Hydrogen near a hard hyperbolic hollow

Let r₁ and r₂ be the distances from z = −3 and z = 3 on the axis. An electron is kept to r₁ − r₂ > 3, with ψ = 0 on the boundary and H = −½∇² − 1/r₂, in atomic units. Enclose E, the lowest level with L_z = 2, in the 3D continuum.

Bounds are rounded outwards (lower ones down, upper ones up), as are the least and greatest ratios before they are added. Gaps come from the printed numbers.

Removing the wall gives E ≥ −1/18.

With ξ, η = (r₁ ± r₂)/6 and ψ = (x + iy)² f(ξ)g(η), 2r₁r₂(H − ε)ψ/ψ = α(ξ) + β(η), where
  αf = (1 − ξ²)f″ − 6ξf′ − (18εξ² + 6ξ)f,
  βg = (η² − 1)g″ + 6ηg′ + (18εη² − 6η)g.
For positive f and g that vanish at the wall, min α + min β ≥ 0 proves E ≥ ε, and max α + max β ≤ 0 proves E ≤ ε, since (H − ε)ψ/ψ then has one sign (Barta). Write ε = −p²/18. Put t = (ξ − 1)/(ξ + 1) in f and η = 1 − ½t in g, with derivatives in t from now on. The form f = e^(−pξ)(ξ + 1)^σ u(t), with σ = 3/p − 3, keeps α bounded. When a quotient's numerator and denominator are expanded in t^j(1 − t)^(n − j), it is a weighted mean of the ratios of their coefficients.

At p = 0.6:
  αu = −(t − 2t² + t³)u″ − (3 − 0.4t − 5t²)u′ − (8.04 + 8t)u,
  u = 2 + 3t + t²,
  α = (−25.08 − 46.92t − 12.24t²)/(2 + 3t + t²),
  with ratios −25.08/2 ≈ −12.540, −97.08/7 ≈ −13.869, −84.24/6 ≈ −14.040.
  βg = −(4t − t²)g″ − (12 − 6t)g′ − (6.36 − 3.36t + 0.09t²)g, and a finite β needs g″(1) = −2g′(1),
  g = (1 − t)(30 − 22t + 6t² − t³) = 30 − 52t + 28t² − 7t³ + t⁴,
  β = (433.2 − 343.28t + 113.22t² − 7.5t³ − 3.9t⁴ + 0.09t⁵)/(30 − 22t + 6t² − t³),
  with ratios 433.2/30 ≈ 14.440, 1822.72/128 ≈ 14.240, 3072.1/218 ≈ 14.092, 2604.48/185 ≈ 14.078, 1113.64/78 ≈ 14.277, 191.83/13 ≈ 14.756.
Since −14.04 + 14.07 > 0, E ≥ −0.020000.

At p = 0.593:
  351649αu = −(351649t − 703298t² + 351649t³)u″ − (1054947 − 89303.428t − 1799755t²)u′ − (2907228.838799 + 2938947t)u,
  u = 14 + 29t + 9t²,
  α = (−71294666.743186 − 148183822.913171t − 44934801.845191t² − 384615t³)/[351649(14 + 29t + 9t²)],
  with ratios −71294666.743186/4923086 ≈ −14.482, −362067823.142729/24967079 ≈ −14.502, −555186447.901091/38329741 ≈ −14.484, −264797906.501548/18285748 ≈ −14.481.
  βg = −(4t − t²)g″ − (12 − 6t)g′ − (6.351649 − 3.351649t + 0.08791225t²)g,
  g = (1 − t)(16 − 11t + 2t²) = 16 − 27t + 13t² − 2t³,
  β = (222.373616 − 130.505477t − 2.978033t² + 7.67033275t³ − 0.1758245t⁴)/(16 − 11t + 2t²),
  with ratios 222.373616/16 ≈ 13.898, 758.988987/53 ≈ 14.321, 939.747232/65 ≈ 14.458, 499.69229975/35 ≈ 14.277, 96.38461425/7 ≈ 13.769.
Since −14.48 + 14.46 < 0, E ≤ −0.019536.

Polynomials fitted to flatten α and β do better, and are checked exactly. Numerical solutions guide the fits and each ε. The ranges are taken at ε ≈ E, and gaps are relative to the free level's binding 1/18.
degree | range of α | range of β | lower | upper | relative gap | seconds
2 | 0.0018 | 7.3 | −0.0226 | −0.0158 | 0.12 | 0.1
3 | 1.9e-5 | 0.52 | −0.02013 | −0.01966 | 0.0085 | 0.1
4 | 7.1e-9 | 0.022 | −0.019765 | −0.019745 | 3.6e-4 | 0.1
6 | 6.0e-12 | 1.2e-5 | −0.019754067 | −0.019754055 | 2.2e-7 | 0.1
α and β approach the separation constants −14.23 and 14.23 (uncertified).

Scaling the wall and both foci together:
nucleus's z | lower | upper
2.1 | −0.018531 | −0.018530
2.7 | −0.019326 | −0.019325
3 | −0.019755 | −0.019754
4.2 | −0.021722 | −0.021721